Weighted clusters for the spin-1/2 ring-exchange model on the J₁–J₂ diamond lattice, J = (1, 0.8), K = 0.5

Spins 1/2 sit on the infinite J₁–J₂ diamond lattice. Its 3D cell has two sites (A1, A2), and A2(1,0,0) is A2 shifted by (1,0,0) cells. Each cell's 16 bonds form two symmetry classes:
class 1, J₁ = 1: A1–A2, A1–A2(1,0,0), A1–A2(0,1,0), A1–A2(0,0,−1) (first neighbours, making a connected net)
class 2, J₂ = 0.8: A1–A1(1,0,0), A1–A1(0,1,0), A1–A1(0,0,1), A1–A1(1,−1,0), A1–A1(1,0,1), A1–A1(0,1,1), A2–A2(1,0,0), A2–A2(0,1,0), A2–A2(0,0,1), A2–A2(1,−1,0), A2–A2(1,0,1), A2–A2(0,1,1) (second neighbours, making separate nets)
H = Σ J Sᵢ·Sⱼ + K Σ R counts each bond once, with K = 0.5 and ħ = 1. Each cell has a term R on the rings A1–A1(0,0,1)–A1(1,−1,1)–A1(1,−1,0), A1–A1(0,1,0)–A1(1,1,1)–A1(1,0,1), A1–A1(0,1,1)–A1(1,1,1)–A1(1,0,0), A2–A2(0,0,1)–A2(1,−1,1)–A2(1,−1,0), A2–A2(0,1,0)–A2(1,1,1)–A2(1,0,1) and A2–A2(0,1,1)–A2(1,1,1)–A2(1,0,0). It is the cyclic permutation of the four spins plus its inverse. Bound the ground-state energy per site, e.

Bounds are rounded outwards (lower ones down, upper ones up), and a tiny safety margin can shift even round values. Unless stated otherwise, gaps and percentages come from the printed numbers.

Let c₁, c₂ be the means of ⟨S·S⟩ over each class and r that of ⟨R⟩ over the rings. Then e = 2c₁ + 4.8 c₂ + 1.5 r. One bond has S·S = −3/4, 1/4 at total spin 0, 1, with levels −0.75, 0.25 in class 1; −0.6, 0.2 in class 2. R lies between −2 and 2. Term by term, e ≥ −2 × 0.75 − 6 × 0.6 − 3 × 1 = −8.1000.

Any state bounds e from above. These repeat a unit along the given cell vectors, perhaps with commuting or disjoint gates on top, so that interval arithmetic can evaluate them on the infinite lattice.
optimized unit | repeated by | e ≤
eight unentangled spins | (1,0,2) (1,0,0) (1,−2,0) | −0.75 + 10⁻⁶
one 16-site cluster | (2,0,0) (1,0,2) (1,−2,0) | −0.8534
one 16-site cluster joined by four 4-site gates | (2,0,0) (1,0,2) (1,−2,0) | −0.8987

For Anderson's cluster bound, spread one cell's total couplings, 4 for c₁, 9.6 for c₂ and 3 for r, over the matching terms in a cluster, to make an operator W. Averaged over its symmetry copies, ⟨W⟩ = 2e in the ground state, so e ≥ λ/2 for its lowest eigenvalue λ. The weights can be tuned, and other terms added with weights that cancel over equivalent places, since neither changes that average. These are five of 38 clusters tried with tuned weights, each the best trade-off of bound and simplicity in its size range, except III, picked as a weaker contrast:
I, a tetrahedron with four of its 34 neighbours: A1, A2, A1(0,−1,0), A1(0,0,1), A1(−1,0,0), A1(1,−1,0), A1(1,0,1), A1(1,−1,1)
II, a triangle with six of its 30 neighbours and one further site: A1, A2, A1(0,0,1), A2(1,0,0), A2(0,1,0), A2(1,0,1), A2(0,1,1), A2(1,1,1), A2(0,0,1), A2(0,0,−1)
III, a class-2 tetrahedron with six of its 34 neighbours: A1, A1(1,0,0), A1(0,1,0), A1(0,0,−1), A2(1,0,0), A2(0,1,0), A2(0,0,−1), A2(1,1,0), A2(1,0,−1), A2(0,1,−1)
IV, A1 with twelve of its 16 neighbours: A1, A2(1,0,0), A2(0,1,0), A2(0,0,−1), A1(1,0,0), A1(0,1,0), A1(0,0,−1), A1(1,−1,0), A1(−1,1,0), A1(1,0,1), A1(−1,0,−1), A1(0,1,1), A1(0,−1,−1)
V, A1 with 13 of its 16 neighbours: A1, A2, A2(1,0,0), A2(0,1,0), A2(0,0,−1), A1(1,0,0), A1(0,1,0), A1(0,0,−1), A1(1,−1,0), A1(−1,1,0), A1(1,0,1), A1(−1,0,−1), A1(0,1,1), A1(0,−1,−1)

The table has certified lower bounds on e, with the number of free weights in brackets. The gap is from a row's best bound to the best trial state's energy, relative to 1.2737, that state's depth below the infinite-temperature energy 0.375.
cluster | sites | bonds by class | equal weights | tuned weights | added pair terms | added four-site terms | gap | seconds
I | 8 | 4+15 | −4.3373 | −3.5189 (4) | none free | −3.3220 (12) | 190% | 0.2
II | 10 | 8+19 | −4.1649 | −3.3589 (9) | −3.3571 (12) | −3.2765 (80) | 187% | 2
III | 10 | 12+18 | −4.2106 | −4.2106 (1) | none free | −4.2001 (3) | 259% | 0.2
IV | 13 | 12+27 | −3.1956 | −2.6511 (8) | −2.6463 (10) | −2.4958 (125) | 125% | 45
V | 14 | 13+30 | −3.2030 | −2.6401 (10) | −2.6369 (14) | not run | 136% | 5
On IV, tuned weights close 24% of the gap from −3.1956, added pair terms 0.21% and added four-site terms 6.6%. The 8 sites of I beat the 10 of III by 0.8781.

Number the sites of V from 1 to 14. Each row's terms share its weight evenly.
for | terms | equal weight | mean in a ground state of that W | tuned weight
c₁ | 1–2 | 4/13 | −0.232 | 0.33
c₁ | 1–3, 1–4, 1–5 | 12/13 | 0.054 | 1.93
c₁ | 3–6, 4–7, 5–8 | 12/13 | −0.065 | 0.65
c₁ | 3–9, 3–11, 4–10, 4–13, 5–12, 5–14 | 24/13 | −0.096 | 1.09
c₂ | 1–6, 1–7, 1–8 | 0.96 | −0.241 | 3.75
c₂ | 1–9, 1–10, 1–11, 1–12, 1–13, 1–14 | 1.92 | −0.076 | 5.98
c₂ | 2–3, 2–4, 2–5 | 0.96 | −0.200 | 0.31
c₂ | 3–4, 3–5, 4–5 | 0.96 | −0.238 | 0.46
c₂ | 6–7, 6–8, 7–8 | 0.96 | −0.010 | 0.55
c₂ | 6–9, 6–11, 7–10, 7–13, 8–12, 8–14 | 1.92 | −0.179 | −0.78
c₂ | 9–11, 10–13, 12–14 | 0.96 | 0.010 | 1.18
c₂ | 9–14, 10–12, 11–13 | 0.96 | −0.518 | −1.85
r | 7–13–11–6, 12–10–7–8, 14–8–6–9 | 3 | −1.503 | 3
Equal weights let c₂ be −0.518 on 9–14 but 0.010 on the equivalent 9–11. Tuning gives these two terms the weights −0.62 and 0.39, and both means become −0.119 in a mixture of the tuned W's lowest states. For total Sᶻ = 0, 1, 2, 3, 4, W's lowest levels are −5.2807, −5.2807, −5.2807, −5.2659, −5.0373, and no other sector goes below the least of them. With these rounded weights, interval Cholesky factorization proves W ≥ −5.2807, so e ≥ −2.6404. The table's −2.6401 comes from a separate certificate, with the weights tuned to seven decimals.

That optimum still tells apart operators that the lattice makes equivalent. Added terms equalize the sets (a) and (b) in turn, each the best of up to four tried, using two of the four further free weights.
set | added terms | mean just before its turn | weight
(a) | S·S on 6–10, 6–12, 7–9, 7–14, 8–11, 8–13 | 0.056 | 0.198
(a) | S·S on 9–12, 9–13, 10–11, 10–14, 11–14, 12–13 | 0.020 | −0.198
(b) | S·S on 2–6, 2–7, 2–8 | 0.027 | 0.181
(b) | S·S on 3–10, 3–12, 4–9, 4–14, 5–11, 5–13 | 0.006 | −0.181
The 13 earlier weights are now 0.337, 1.874, 0.73, 1.059, 3.823, 5.909, 0.289, 0.443, 0.643, −0.947, 1.28, −1.84, 3. With this rounding, W ≥ −5.2741, so e ≥ −2.6371, a gain of 0.0033. With unrounded weights, the two steps bring 68% and 32% of the gain. The table's −2.6369 comes from a separate certificate, with all 14 free weights tuned to seven decimals.

The best lower bound is the table's entry for IV with added four-site terms, whose certificate isn't printed. So −2.4958 ≤ e ≤ −0.8987, which is 0.1487 to 1.7458 below the unentangled state's −0.75.
uncertified mean | optimum of cluster IV | best trial state | difference × coefficient in e
c₁ | −0.0927 | −0.1361 | −0.0868
c₂ | −0.1140 | −0.0130 | 0.4848
r | −1.1753 | −0.3761 | 1.1988
The last column adds up to 1.5968, which differs from cluster IV's gap of 1.5971 owing to rounding.

Retuning cluster IV, without added terms, at other values of K gives these bounds, beside its uncertified means:
K | e ≥ | c₁ | c₂ | r
−0.1 | −1.2483 | −0.09 | −0.14 | 1.31
0.1 | −1.1989 | −0.09 | −0.14 | −1.14
0.3 | −1.9076 | −0.09 | −0.13 | −1.21
0.7 | −3.4142 | −0.09 | −0.11 | −1.28
0.9 | −4.1847 | −0.08 | −0.11 | −1.29
1.3 | −5.7392 | −0.08 | −0.11 | −1.30
Used as a trial state at another K, the original ground state has energy e + (3r)(K − 0.5), which can't be below that row's bound. Since e ≤ −0.8987, K = −0.1 gives r ≤ (−1.2483 + 0.8987)/(−1.8) ≤ 0.195.